Casimir bounds for a Heisenberg magnet on a graph of eight sites and 15 bonds

Site i has spin sᵢ and spin vector Sᵢ (ħ = 1). Enclose the lowest eigenvalue E₀ of
  (a) H = S₁·S₂ + S₁·S₃ + S₁·S₄ + 3S₂·S₃ + 3S₂·S₄ + S₂·S₅ + S₂·S₆ + 3S₃·S₄ + S₃·S₆ + S₃·S₇ + S₄·S₅ + S₄·S₇ + 3S₅·S₈ + 3S₆·S₈ + 3S₇·S₈, with spin 5/2 on sites 1, 5, 6, 7 and 8; 1/2 on sites 2, 3 and 4
  (b) H = S₁·S₂ + S₁·S₃ + S₁·S₄ + 2S₂·S₃ + S₂·S₄ + S₂·S₅ + 2S₂·S₆ + 2S₃·S₄ + S₃·S₆ + 2S₃·S₇ + S₄·S₅ + S₄·S₇ + S₅·S₈ + S₆·S₈ + S₇·S₈, with all spins 1/2

Bounds are rounded outwards (lower ones down, upper ones up). Percentages come from the rounded numbers as printed.

(a) Giving each term its own lowest eigenvalue, E₀ ≥ −405/4. Larger blocks can do better, and the addition of angular momenta solves some of them.

If the spins of two groups of sites add up to p ≥ q, the scalar product of their spin vectors is at least −q(p + 1). Allowing stars (a site with some of its neighbours), write H as the sum of the left sides in
  (1/2)S₂·(S₃ + S₄) ≥ −(1/2)·(1/2)·2 = −1/2
  S₂·(S₁ + S₃ + S₄ + S₅ + S₆) ≥ −(1/2)·(19/2) = −19/4
  (1/2)S₃·(S₂ + S₄) ≥ −1/2
  S₃·(S₁ + S₂ + S₄ + S₆ + S₇) ≥ −19/4
  (1/2)S₄·(S₂ + S₃) ≥ −1/2
  S₄·(S₁ + S₂ + S₃ + S₅ + S₇) ≥ −19/4
  3S₈·(S₅ + S₆ + S₇) ≥ −3·(5/2)·(17/2) = −255/4
The shared terms add up: 1/2 + 1 + 1/2 + 1 = 3 for S₂·S₃, S₂·S₄, S₃·S₄. So E₀ ≥ −159/2 = −79.5.

Over all pairs of a group with total spin S, Σ Sᵢ·Sⱼ = [S(S+1) − Σ sᵢ(sᵢ+1)]/2. Allowing fully connected groups, write H as the sum of the left sides in
  S₂·(S₃ + S₄ + S₅ + S₆) ≥ −(1/2)·7 = −7/2
  S₃·(S₂ + S₄ + S₆ + S₇) ≥ −7/2
  S₄·(S₂ + S₃ + S₅ + S₇) ≥ −7/2
  3S₈·(S₅ + S₆ + S₇) ≥ −255/4
  S₁·S₂ + S₁·S₃ + S₁·S₄ + S₂·S₃ + S₂·S₄ + S₃·S₄ ≥ (2 − 35/4 − 3·(3/4))/2 = −9/2
Here 1 + 1 + 1 = 3 for S₂·S₃, S₂·S₄, S₃·S₄. So E₀ ≥ −315/4 = −78.75. Allowing bipartite blocks (two groups with every bond between them) gains nothing.

For an upper bound, take the state with
  S₅ + S₆ + S₇ (spin 15/2) and S₂ + S₄ + S₈ (spin 7/2) coupled to spin 4 up, with scalar product −119/4 and ⟨S₂ᶻ⟩ = ⟨S₄ᶻ⟩ = −2/5, ⟨S₅ᶻ⟩ = ⟨S₆ᶻ⟩ = ⟨S₇ᶻ⟩ = 34/15, ⟨S₈ᶻ⟩ = −2
  S₁ᶻ = 5/2, S₃ᶻ = −1/2
In a group of sites at its largest spin p, Sᵢ acts as sᵢ/p times the group's spin, and an inner bond gives sᵢsⱼ. The moments follow from a rule: if spins p and q are coupled to total spin S with Sᶻ = S, the first has the mean z component [S(S+1) + p(p+1) − q(q+1)]/(2S + 2). A bond between separate factors of the state gives ⟨Sᵢᶻ⟩⟨Sⱼᶻ⟩. This gives ⟨H⟩ = (5/2)·(−2/5) + (5/2)·(−1/2) + (5/2)·(−2/5) + 3·(−2/5)·(−1/2) + 3·(1/4) − 17/12 − 17/12 + 3·(−1/2)·(−2/5) + (−1/2)·(34/15) + (−1/2)·(34/15) − 17/12 − 17/12 + 3·(−85/12) + 3·(−85/12) + 3·(−85/12) = −4379/60 ≤ −72.9833.

Hence −78.75 ≤ E₀ ≤ −72.9833, a gap of 7.9% of the trial energy's depth below the spectrum's mean (at 0).

(b) Term by term, E₀ ≥ −57/4.

Allowing stars, write H as the sum of the left sides in
  S₂·S₆ ≥ −(1/2)·(3/2) = −3/4
  S₃·S₇ ≥ −3/4
  S₂·(S₁ + S₃ + S₄ + S₅ + S₆) ≥ −(1/2)·(7/2) = −7/4
  S₃·(S₁ + S₂ + S₄ + S₆ + S₇) ≥ −7/4
  S₄·(S₁ + S₃ + S₅ + S₇) ≥ −(1/2)·3 = −3/2
  S₈·(S₅ + S₆ + S₇) ≥ −(1/2)·(5/2) = −5/4
Here 1 + 1 = 2 for S₂·S₆, S₃·S₇, S₂·S₃, S₃·S₄. So E₀ ≥ −31/4 = −7.75.

Allowing fully connected groups, write H as the sum of the left sides in
  S₅·(S₂ + S₄ + S₈) ≥ −5/4
  S₆·(S₂ + S₈) ≥ −(1/2)·2 = −1
  S₇·(S₃ + S₈) ≥ −1
  S₁·S₂ + S₁·S₃ + S₁·S₄ + S₂·S₃ + S₂·S₄ + S₃·S₄ ≥ (0 − 4·(3/4))/2 = −3/2
  S₂·S₃ + S₂·S₆ + S₃·S₆ ≥ (3/4 − 3·(3/4))/2 = −3/4
  S₃·S₄ + S₃·S₇ + S₄·S₇ ≥ −3/4
Here 1 + 1 = 2 for S₂·S₆, S₃·S₇, S₂·S₃, S₃·S₄. So E₀ ≥ −25/4 = −6.25. Allowing bipartite blocks gains nothing.

For an upper bound, take 4a + 2b − c − d, where a = (1,4)(2,6)(3,7)(5,8), b = (1,4)(2,5)(3,7)(6,8), c = (1,4)(2,8)(3,6)(5,7), d = (1,8)(2,6)(3,7)(4,5) are products of singlets (↑↓ − ↓↑)/√2. Between two of them, Sᵢ·Sⱼ is −3/4 or 3/4 times the overlap if their bonds link i to j in an odd or even number of steps, and otherwise 0. So
  ⟨a|H|a⟩ = (3/4)(−1 − 2 − 2 − 1) = −9/2
  ⟨a|b⟩ = 1/2, ⟨a|H|b⟩ = (3/8)(−1 − 1 − 2 − 2 − 1 − 1) = −3
  ⟨a|c⟩ = 1/4, ⟨a|H|c⟩ = (3/16)(−1 + 2 + 1 − 2 − 1 − 2 − 1 + 1 + 1) = −3/8
  ⟨a|d⟩ = −1/2, ⟨a|H|d⟩ = (−3/8)(−1 − 2 − 2 − 1 − 1) = 21/8
  ⟨b|H|b⟩ = (3/4)(−1 − 1 − 2 − 1) = −15/4
  ⟨b|c⟩ = −1/4, ⟨b|H|c⟩ = (−3/16)(−1 − 2 − 1 + 2 − 1 − 2 + 1 − 1 − 1) = 9/8
  ⟨b|d⟩ = −1/4, ⟨b|H|d⟩ = (−3/16)(−1 − 1 + 1 − 1 − 2 − 2 − 1 − 1 − 1) = 27/16
  ⟨c|H|c⟩ = (3/4)(−1 − 1) = −3/2
  ⟨c|d⟩ = −1/8, ⟨c|H|d⟩ = (−3/32)(1 + 1 − 1 + 2 − 1 + 1 − 2 − 2 − 1 − 2 − 1 + 1 − 1 + 1 + 1) = 9/32
  ⟨d|H|d⟩ = (3/4)(−2 − 2 − 1) = −15/4
and ⟨H⟩ = [16·(−9/2) + 16·(−3) − 8·(−3/8) − 8·(21/8) + 4·(−15/4) − 4·(9/8) − 4·(27/16) − 3/2 + 2·(9/32) − 15/4]/[16 + 16·(1/2) − 8·(1/4) − 8·(−1/2) + 4 − 4·(−1/4) − 4·(−1/4) + 1 + 2·(−1/8) + 1] = −901/180 ≤ −5.0055.

Hence −6.25 ≤ E₀ ≤ −5.0055, a gap of 25% of the trial energy's depth below the spectrum's mean (at 0). Numerically (uncertified) E₀ ≈ −5.0887, so the lower bound has 93% of the slack.